Where Temple's bound loses for ¹A₁g, ³T₁u and ¹T₁u in H₈⁶⁺ (cube, R = 3 bohr)

Two electrons move in the continuum around fixed nuclei: H(1), H(2), H(3) and H(4) go round the base of a cube of edge R, and H(5), H(6), H(7) and H(8) lie above them in that order, where R = 3. In atomic units Ĥ = h₁ + h₂ + 1/r₁₂, with h = −∇²/2 − 1/r_H(1) − 1/r_H(2) − 1/r_H(3) − 1/r_H(4) − 1/r_H(5) − 1/r_H(6) − 1/r_H(7) − 1/r_H(8). Energies omit the nuclear repulsion, 12·1/3 + 12·1/4.243 + 4·1/5.196 ≈ 7.598. The point group is Oh, with H(1) at (1.50, −1.50, 1.50) and the others placed by symmetry. In each of the sectors ¹A₁g (totally symmetric), ³T₁u (transforming like z) and ¹T₁u, the levels are E₀ ≤ E₁ ≤ …, with each multiplet counted once. How is a trial function's residual spread over kinetic energy, and what does weighting it gain?

Bounds are rounded outwards (lower ones and ρ down, upper ones up), and gaps and percentages come from the printed numbers. Gaps, w and w·m are rounded up, and shares of ‖r‖² down.

Certified lower bounds on the levels of h include −2.7838 (1a₁g), −2.4898 (1t₁u), −2.2314 (1t₂g) and −1.9579 (2a₁g). Their sums bound the levels of Ĥ, as the repulsion is positive. Bazley's projection, 1/r₁₂ ≥ (Q r₁₂ Q)⁻¹ with Q spanned by the pairs of 24 orbitals, restores part of it:

sector | some low configurations without repulsion | Bazley's E₀ ≥ | Bazley's E₁ ≥
¹A₁g | (1a₁g)² −5.5676, (1t₁u)² −4.9796, 1a₁g 2a₁g −4.7417 | −5.1895 | −4.5919
³T₁u | 1a₁g 1t₁u −5.2736, 1t₁u 1t₂g −4.7212, 1t₁u 2a₁g −4.4477 | −4.9832 | −4.4510
¹T₁u | 1a₁g 1t₁u −5.2736, 1t₁u 1t₂g −4.7212, 1t₁u 2a₁g −4.4477 | −4.8702 | −4.3184

For a normalized ψ of K symmetrized correlated Gaussians, λ = ⟨Ĥ⟩ is an upper bound and r = (Ĥ − λ)ψ is the residual. If λ < ρ ≤ E₁, then (Ĥ − E₀)(Ĥ − ρ) ≥ 0, which gives Temple's E₀ ≥ λ − ‖r‖²/(ρ − λ). Even with half its kinetic energy, h is certified to stay above −4.1. So with T the electrons' kinetic energy and any s > 0, Ĥ + c ≥ (T + s)/2 for c = 8.2 + s/2. Dividing the product by Ĥ + c discounts the residual's short wavelengths, and gives the weighted bound E₀ ≥ λ − μ(ρ + c)/(ρ − λ) for a certified μ ≥ 2⟨r|(T + s)⁻¹|r⟩. Both norms are rounded up far enough to cover the rounding of λ.

Both norms come from m(t) = ⟨r|exp(−tT)|r⟩, in which kinetic energies above about 1/t are damped: ‖r‖² = m(0), and μ must be at least 2∫exp(−st)m(t)dt over t > 0. That integrand is convex, so trapezoids overestimate it, and any μ ≥ Σ w·m will do. The weight w is exp(−st) times the lengths of the intervals beside t, with 2/s for the unbounded one. Each sector's first table has m for several bases, and that sum for the largest, all rounded up. Its second compares some smaller bases' gaps with their error, estimated by the height δ of their λ above the best one.

¹A₁g has ρ = −4.592, s = 2 and c = 9.2:

t | m, K = 2 | m, K = 8 | m, K = 32 | w | w·m
0 | 0.345 | 0.124 | 0.0287 | 0.000100 | 2.87×10⁻⁶
0.0001 | not computed | not computed | 0.00626 | 0.000500 | 3.13×10⁻⁶
0.0005 | not computed | not computed | 0.00262 | 0.00190 | 4.98×10⁻⁶
0.002 | not computed | 0.0299 | 0.00103 | 0.00947 | 9.76×10⁻⁶
0.01 | 0.136 | 0.0144 | 0.000263 | 0.0471 | 1.24×10⁻⁵
0.05 | 0.0438 | 0.00547 | 7.20×10⁻⁵ | 0.172 | 1.24×10⁻⁵
0.2 | 0.0136 | 0.00116 | 1.76×10⁻⁵ | 0.637 | 1.13×10⁻⁵
1 | 0.00145 | 0.000127 | 1.57×10⁻⁶ | 0.244 | 3.84×10⁻⁷

The sum is at most 5.73×10⁻⁵. With μ = 5.73×10⁻⁵ and λ = −5.183863 the gap is 5.73×10⁻⁵·4.608/0.591863 ≤ 0.000447, against Temple's 0.0287/0.591863 ≤ 0.0485. So E₀ ∈ [−5.184310, −5.183863].

K | λ | δ | ‖r‖² | μ | Temple gap/δ | weighted gap/δ
1 | −5.135 | 0.0489 | 0.448 | 0.0802 | 17 | 14
2 | −5.169 | 0.0149 | 0.345 | 0.0266 | 40 | 14
4 | −5.1768 | 0.00706 | 0.208 | 0.0106 | 50 | 12
8 | −5.1824 | 0.00146 | 0.124 | 0.00293 | 144 | 16

³T₁u has ρ = −4.451, s = 2 and c = 9.2:

t | m, K = 4 | m, K = 16 | m, K = 64 | w | w·m
0 | 0.295 | 0.104 | 0.0265 | 0.000100 | 2.65×10⁻⁶
0.0001 | not computed | not computed | 0.00371 | 0.000500 | 1.86×10⁻⁶
0.0005 | not computed | 0.0334 | 0.00120 | 0.00190 | 2.28×10⁻⁶
0.002 | 0.151 | 0.0157 | 0.000392 | 0.00947 | 3.72×10⁻⁶
0.01 | 0.0656 | 0.00579 | 0.000122 | 0.0471 | 5.75×10⁻⁶
0.05 | 0.0234 | 0.00142 | 3.35×10⁻⁵ | 0.172 | 5.77×10⁻⁶
0.2 | 0.00862 | 0.000387 | 7.54×10⁻⁶ | 0.637 | 4.81×10⁻⁶
1 | 0.000913 | 3.73×10⁻⁵ | 4.40×10⁻⁷ | 0.244 | 1.08×10⁻⁷

The sum is at most 2.70×10⁻⁵. With μ = 2.70×10⁻⁵ and λ = −4.979521 the gap is 2.70×10⁻⁵·4.749/0.528521 ≤ 0.000243, against Temple's 0.0265/0.528521 ≤ 0.0502. So E₀ ∈ [−4.979764, −4.979521].

K | λ | δ | ‖r‖² | μ | Temple gap/δ | weighted gap/δ
1 | −4.914 | 0.0655 | 0.524 | 0.0957 | 17 | 15
2 | −4.955 | 0.0245 | 0.412 | 0.0336 | 33 | 13
4 | −4.969 | 0.0105 | 0.295 | 0.0149 | 54 | 13
8 | −4.9767 | 0.00282 | 0.156 | 0.00511 | 105 | 16

¹T₁u has ρ = −4.319, s = 2 and c = 9.2:

t | m, K = 4 | m, K = 16 | m, K = 64 | w | w·m
0 | 0.346 | 0.111 | 0.0248 | 0.000100 | 2.48×10⁻⁶
0.0001 | not computed | not computed | 0.00364 | 0.000500 | 1.82×10⁻⁶
0.0005 | not computed | 0.0376 | 0.00156 | 0.00190 | 2.97×10⁻⁶
0.002 | not computed | 0.0180 | 0.000661 | 0.00947 | 6.26×10⁻⁶
0.01 | 0.101 | 0.00721 | 0.000232 | 0.0471 | 1.10×10⁻⁵
0.05 | 0.0355 | 0.00203 | 6.45×10⁻⁵ | 0.172 | 1.11×10⁻⁵
0.2 | 0.0137 | 0.000566 | 1.43×10⁻⁵ | 0.637 | 9.11×10⁻⁶
1 | 0.00122 | 3.98×10⁻⁵ | 8.75×10⁻⁷ | 0.244 | 2.14×10⁻⁷

The sum is at most 4.50×10⁻⁵. With μ = 4.50×10⁻⁵ and λ = −4.858556 the gap is 4.50×10⁻⁵·4.881/0.539556 ≤ 0.000408, against Temple's 0.0248/0.539556 ≤ 0.0460. So E₀ ∈ [−4.858964, −4.858556].

K | λ | δ | ‖r‖² | μ | Temple gap/δ | weighted gap/δ
1 | −4.777 | 0.0816 | 0.601 | 0.118 | 16 | 15
2 | −4.824 | 0.0346 | 0.491 | 0.0507 | 28 | 14
4 | −4.842 | 0.0166 | 0.346 | 0.0235 | 40 | 13
8 | −4.8553 | 0.00326 | 0.229 | 0.00643 | 131 | 18

At most 2.72 m(t) of ‖r‖² can lie at kinetic energies T < 1/t, so the rest lies higher. That share is shown for the largest basis, using a lower bound on its ‖r‖². The table also gives the factors by which the error and the two norms fall as K grows, and the enclosure's width relative to the ionization energy (the ion's ground energy, from a separate trial function, less this level's upper bound: −2.784 + 5.183 = 2.399 for ¹A₁g, −2.784 + 4.979 = 2.195 for ³T₁u, −2.784 + 4.858 = 2.074 for ¹T₁u).

sector | share of ‖r‖² | K | δ falls by | μ by | ‖r‖² by | width | seconds for the largest basis
¹A₁g | 1 − 2.72·0.00262/0.0286 ≥ 75% at T > 2000 | 2 → 8 | 10 | 9.1 | 2.8 | 0.019% | 66
³T₁u | 1 − 2.72·0.00120/0.0264 ≥ 87% at T > 2000 | 2 → 8 | 8.7 | 6.6 | 2.6 | 0.011% | 99
¹T₁u | 1 − 2.72·0.00156/0.0247 ≥ 82% at T > 2000 | 2 → 8 | 11 | 7.9 | 2.1 | 0.020% | 100